Barta's bound for the XY model on a polyhedron of 8 triangles and 4 quadrilaterals

For 10 spins 1/2, H = Σ (−SᵢˣSⱼˣ − SᵢʸSⱼʸ) over 20 bonds: the path 1–2–…–10, 1–4, 1–10, 2–7, 2–9, 3–6, 4–6, 4–10, 5–8, 5–10, 6–8, 8–10. Bound the lowest energy E with total Sᶻ = 0, and the step from E to the lowest energy with Sᶻ = 1.

Bounds are rounded outwards (lower ones down, upper ones up) unless marked “about”, and the stars' minima are rounded down. Errors and the step's range come from the printed bounds.

Every exchange element is −1/2, though the graph has odd loops, so E ≥ min Hψ/ψ for any ψ > 0 on the 252 configurations with 5 spins down. If a counts antiparallel bonds, ψ = 1 has Hψ/ψ = −0.5a. As a is at most 16 and averages 20×2×5×5/(10×9) = 100/9, −8 ≤ E ≤ −5.555.

Take ψ = tᵃ with t = 1.14. Exchanging an antiparallel bond's spins adds −½t^(the change in a) to the diagonal energy. The worst configuration at each a:
a | configurations | down spins of the worst | Hψ/ψ
16 | 2 | {1,3,5,7,9} | −½(8t⁻² + 4t⁻³ + 4t⁻⁵) ≥ −5.467
14 | 16 | {1,2,4,6,8} | −½(t² + 1 + 3t⁻¹ + 5t⁻² + 3t⁻³ + t⁻⁴) ≥ −5.698
13 | 40 | {1,2,5,6,8} | −½(2t + 6 + 2t⁻¹ + 2t⁻² + t⁻³) ≥ −6.125
12 | 56 | {1,2,3,6,8} | −½(2t² + 2t + 3 + 2t⁻¹ + 2t⁻² + t⁻⁴) ≥ −5.883
11 | 56 | {1,2,4,5,7} | −½(t³ + 2t² + 2t + 4 + 2t⁻¹) ≥ −6.058
10 | 32 | {1,2,4,6,7} | −½(2t⁴ + t³ + 2t² + 2t + t⁻¹ + 2t⁻²) ≥ −6.078
9 | 16 | {2…6} | −½(2t⁴ + 2t³ + 2t² + t + 2t⁻¹) ≥ −5.918
8 | 34 | {1,2,3,4,7} | −½(t⁵ + 2t⁴ + t³ + 2t² + 2) ≥ −5.693
So E ≥ −6.125. Raising t worsens the row a = 10, and lowering it a = 13. Numerically, those values of a hold 8.7% and 24% of the true state's weight.

For comparison, a star of d bonds with Sᶻ = m has its lowest level at −Δ/4 − ½√((d+1)²/4 + (Δ² − 1)m²) if |m| ≤ (d − 1)/2, where Δ = 0 is the zz coupling. Its polarized states, at Δd/4, lie higher. H is half the sum of the stars of 3, 4 and 5 bonds around every site, with the minima −4/4, −½√(2.5² − 1×0.5²) and −6/4, so E ≥ ½(−4×1 − 2×1.225 − 4×1.5) = −6.225.

The eigenvector certifies −5.76294 ≤ E ≤ −5.76293. Barta's and Rayleigh's bounds, each optimized, with parameters counted after symmetry and errors relative to that upper end:
  tᵃ (1 parameter): −6.117 (6.1%) and −5.7541 (0.15%)
  a factor per bond (4 parameters): −6.024 (4.5%) and −5.7547 (0.14%)
  + pairs at distance 2 (7 parameters): −5.829 (1.1%) and −5.76214 (0.014%)
  + all pairs (7 parameters): −5.829 (1.1%) and −5.76214 (0.014%)
Rayleigh's best t is about 1.134, and at its unrounded value Barta's bound is about −6.14.

With 4 spins down, such functions give [−5.617, −5.53739]. So by them alone the step lies between −5.617 + 5.76214 = 0.14514 and −5.53739 + 5.829 = 0.29161. That sector's eigenvector certifies [−5.53807, −5.53806], and the two eigenvectors narrow the difference to [0.22486, 0.22488].